Boundary terms in a cluster bound for the two-orbital Kanamori model on the square lattice of staggered dimers at n = 2

Spin-½ electrons move on an infinite two-dimensional lattice with sites A and B in each cell. Each site i also has a second orbital, labelled i′. Each cell's bonds, with the far end's cell offset in brackets, are of three types:
  α (dimers): A–B, with t = 1, t′ = 0.5
  β (between dimers): B–A(1,0), B–A(0,1), with t = 0.3, t′ = 0.15
  γ (between dimers): B–A(1,1), with t = 0.3, t′ = 0.15
Each site has four bonds.

  H = Σ_bonds [−t T_ij − t′ T_i′j′] + Σ_sites [(U/2) q_i² + (U₂/2) q_i′² + U′ q_i q_i′ − J_H(2 S_i·S_i′ + (1/2) q_i q_i′ − P_ii′)],

with T_ij = Σ_σ (c†_iσ c_jσ + h.c.), q_i = n_i − 1, S_i the spin at i and P_ij = c†_i↑ c†_i↓ c_j↓ c_j↑ + h.c. Here U = 6, U₂ = 6, U′ = 3 and J_H = 1.5. There are n = 2 electrons per site, or 4 per cell, and e is the ground-state energy per site.

Take the clusters I = A00 B00 A01 and II = A00 B00 A11, with sites numbered 1 to 3 in that order. Sites are named by position, so B10 is site B of cell (1,0). Which equalities between the means of equivalent operators raise their lower bound on e most, starting from equal weights?

Bounds are rounded outwards (lower ones down, upper ones up). Gaps and percentages come from the printed numbers.

Averaging a ground state over the lattice's symmetries keeps its energy and gives equivalent terms equal means. All sites are equivalent. So if a cluster operator h has the same total coefficient, for each type of term, as one cell of H, then 2e = ⟨h⟩, which is at least the lowest level λ of h over all sectors of particle number and Sᶻ. Particle–hole symmetry makes a chemical potential unnecessary. A cluster's means refer to the lowest state of h, or to a mixture if there are several. Cluster I has the bonds α 12, β 23. Cluster II has the bonds α 12, γ 23. Equal weights on all their symmetric copies give
  h on I = −(2/3) T_12 − (1/3) T_1′2′ − 0.6 T_23 − 0.3 T_2′3′ + (4/3)(q_1² + q_1′² + q_2² + q_2′² + q_3² + q_3′²) + (q_1 q_1′ + q_2 q_2′ + q_3 q_3′) − (4/3)(S_1·S_1′ + S_2·S_2′ + S_3·S_3′) + (2/3)(P_11′ + P_22′ + P_33′),
  h on II = −(1/3) T_12 − (1/6) T_1′2′ − 0.3 T_23 − 0.15 T_2′3′ + (2/3)(q_1² + q_1′² + q_2² + q_2′² + q_3² + q_3′²) + 0.5(q_1 q_1′ + q_2 q_2′ + q_3 q_3′) − (2/3)(S_1·S_1′ + S_2·S_2′ + S_3·S_3′) + (1/3)(P_11′ + P_22′ + P_33′),
and, adding the two λ, e ≥ −1.2940. The largest sector has 400 states. Some of the means that should agree are (uncertified)
  q_1² in I 0.087, q_2² in I 0.140, q_3² in I 0.065, q_1² in II 0.087, q_2² in II 0.140, q_3² in II 0.065;
  q_1′² in I 0.030, q_2′² in I 0.050, q_3′² in I 0.021, q_1′² in II 0.030, q_2′² in II 0.050, q_3′² in II 0.021;
  S_1·S_1′ in I 0.217, S_2·S_2′ in I 0.197, S_3·S_3′ in I 0.226, S_1·S_1′ in II 0.217, S_2·S_2′ in II 0.197, S_3·S_3′ in II 0.226.

Upper bounds come from trial states. Uncorrelated sites, filled at random so as to minimize just the on-site terms, have energy −0.75. A Hartree–Fock state (local spins up to 0.49 per orbital, hardly any net spin) gives e ≤ −0.9592. Separate strips holding 3/4 of the bonds, in matrix-product states of bond dimension 120, give e ≤ −1.0147. A gap is the distance from a lower bound to −1.0147, relative to the energy −0.75 + 1.0147 = 0.2647 gained over the uncorrelated sites.

If operators F and G are equivalent in the lattice, a multiple of F − G may be added to h, and the best one forces ⟨F⟩ = ⟨G⟩. For the five types of operator whose means disagree most, among simple ones on up to three orbitals, imposing just the most violated relation gives
  q_2² in II − q_3² in I, with mean 0.075: e ≥ −1.2839;
  S_2·S_3′ in I − S_2′·S_3 in I, with mean 0.053: e ≥ −1.2925;
  S_2·S_3′ in II − S_2′·S_3 in II, with mean 0.053: e ≥ −1.2932;
  S_1′·S_2 in II − S_1·S_2′ in I, with mean 0.042: e ≥ −1.2934;
  q_2² T_2′3′ in I − q_3² T_2′3′ in I, with mean 0.034: e ≥ −1.2895.
Each step below makes such trials and keeps the best, reoptimizing all coefficients. An arrow is a translation, and ~ another symmetry.
step | F | G | their sites | ⟨F⟩, ⟨G⟩ before | both after | lower bound | its rise as a share of the starting gap
1 | q_2² in II | q_3² in I | B00 ~ A01 | 0.140, 0.065 | 0.091 | −1.2839 | 3.6%
2 | q_2² in I | q_3² in II | B00 ~ A11 | 0.159, 0.042 | 0.134 | −1.2498 | 12%
3 | q_2² in I | q_1² in II | B00 ~ A00 | 0.134, 0.045 | 0.116 | −1.2288 | 7.5%
4 | q_1² in II | q_1² in I | A00 → A00 | 0.116, 0.054 | 0.094 | −1.2072 | 7.7%
5 | q_2′² in II | q_3′² in I | B00 ~ A01 | 0.051, 0.026 | 0.043 | −1.2065 | 0.3%
6 | S_2·S_3′ in I | S_2′·S_3 in I | B00 A01 ~ B00 A01 | −0.251, −0.284 | −0.265 | −1.2058 | 0.3%
7 | q_2′² in I | q_1′² in II | B00 ~ A00 | 0.053, 0.029 | 0.047 | −1.2044 | 0.5%
8 | P_22′ in II | P_33′ in I | B00 ~ A01 | −0.002, −0.025 | −0.002 | −1.2008 | 1.3%
9 | T_12 in I | T_12 in II | A00 B00 → A00 B00 | 0.785, 0.700 | 0.756 | −1.2000 | 0.3%
10 | P_22′ in I | P_33′ in II | B00 ~ A11 | −0.001, −0.038 | −0.002 | −1.1973 | 1.0%
11 | q_2′² in I | q_3′² in II | B00 ~ A11 | 0.048, 0.013 | 0.044 | −1.1944 | 1.0%
12 | q_2 q_2′ in II | q_3 q_3′ in II | B00 ~ A11 | −0.002, −0.031 | −0.004 | −1.1894 | 1.8%
13 | q_2 q_2′ in I | q_3 q_3′ in I | B00 ~ A01 | −0.002, −0.022 | −0.003 | −1.1866 | 1.0%
14 | S_1′·S_2 in I | S_1·S_2′ in II | A00 B00 ~ A00 B00 | −0.271, −0.324 | −0.288 | −1.1859 | 0.3%
15 | S_2·S_3′ in II | S_2′·S_3 in II | B00 A11 ~ B00 A11 | −0.268, −0.321 | −0.289 | −1.1850 | 0.3%

At step 2 the largest mismatch, 0.133 between T_12 in I and T_12 in II, would have gained 0.0011, against 0.0341 for the one kept. Steps 6, 14 and 15 bring in operators that h did not contain. Rounded to three decimals, the final certificate adds to h
  1.446(q_2² in II − q_3² in I) + 0.857(q_2² in I − q_3² in II) + 1.668(q_2² in I − q_1² in II) + 1.396(q_1² in II − q_1² in I) + 1.273(q_2′² in II − q_3′² in I) + 0.086(S_2·S_3′ in I − S_2′·S_3 in I) + 0.425(q_2′² in I − q_1′² in II) + 0.787(P_22′ in II − P_33′ in I) + 0.059(T_12 in I − T_12 in II) + 0.354(P_22′ in I − P_33′ in II) + 0.682(q_2′² in I − q_3′² in II) + 0.511(q_2 q_2′ in II − q_3 q_3′ in II) + 0.769(q_2 q_2′ in I − q_3 q_3′ in I) + 0.071(S_1′·S_2 in I − S_1·S_2′ in II) + 0.067(S_2·S_3′ in II − S_2′·S_3 in II).
With 0, 1, 2, … electrons the lowest levels are about 10.52, 4.75, 1.73, −0.53, −1.07, −1.40, −1.594, −1.40, −1.07, −0.53, 1.73, 4.75, 10.52 on I; 5.98, 2.77, 0.59, −0.36, −0.777, −0.776, −0.776, −0.776, −0.777, −0.36, 0.59, 2.77, 5.98 on II. The proved minima give e ≥ [−1.5941 − 0.7766]/2 ≥ −1.1854. A separate certificate, not shown, has less rounded coefficients, and its own minima over all particle numbers give −1.1850.

Optimizing the weights of H's terms imposes 27 relations and gives −1.1662. Whole families (on any orbitals, primed or not), with X_ij = Σ_σ (c†_iσ c_jσ + h.c.)(n_i,−σ − ½), Y_ij = Σ_σ (c†_iσ c_jσ + h.c.)(n_i,−σ − n_j,−σ)², S_ij = ½ c†_i σ c_j + h.c. (σ being the Pauli matrices) and R_kij = c†_k↑ c†_k↓ (c_i↓ c_j↑ + c_j↓ c_i↑) + h.c., add to that:
family | more relations | lower bound | share of that gap closed
+ q_k² S_i·S_j | 30 | −1.1568 | 6.2%
+ S_i·S_j | 7 | −1.1624 | 2.5%
+ q_i² q_j² | 12 | −1.1660 | 0.1%
+ q_k² T_ij | 20 | −1.1660 | 0.1%
+ the families on up to two orbitals together | 55 | −1.1624 | 2.5%
The single families' largest mismatches at the optimized weights are q_3² S_2·S_3′ in I −0.001 against q_2² S_2′·S_3 in I −0.014; S_2·S_3′ in II −0.259 against S_2′·S_3 in II −0.322; q_3² q_3′² in I 0.006 against q_2² q_2′² in I 0.004; q_2′² T_23 in I 0.024 against q_3′² T_23 in I 0.022.
The families T_ij, q_i q_j, P_ij, X_ij, Y_ij, q_k T_ij, S_k·S_ij and R_kij, with 66 relations in all, gain next to nothing alone and have no row.

The gap 0.1477 of the bound −1.1624 splits among the terms of H by the difference of their uncertified means:
term | coefficient per site | mean in the bound | in the best trial state | part of the gap
q_i² | 3 | 0.0867 | 0.0532 | −0.1005
q_i′² | 3 | 0.0278 | 0.0164 | −0.0342
q_i q_i′ | 2.25 | −0.0029 | −0.0013 | 0.0036
S_i·S_i′ | −3 | 0.2181 | 0.2312 | −0.0393
P_ii′ | 1.5 | −0.0020 | −0.0009 | 0.0017
T_ij on α bonds | −0.5 | 0.6980 | 0.7687 | −0.0354
T_i′j′ on α bonds | −0.25 | 0.3962 | 0.4341 | −0.0095
T_ij on β bonds | −0.3 | 0.6848 | 0.0439 | 0.1923
T_i′j′ on β bonds | −0.15 | 0.3822 | 0.0229 | 0.0539
T_ij on γ bonds | −0.15 | 0.6848 | 0.0861 | 0.0898
T_i′j′ on γ bonds | −0.075 | 0.3822 | 0.0423 | 0.0255
These approximate parts add up to 0.1479.

Result: −1.1568 ≤ e ≤ −1.0147, a gap of 54%. The lower bound comes from adding the family q_k² S_i·S_j, by a separate certificate that is not shown. The best mean-field energy found, −0.9592, is too high by 0.0555 to 0.1976.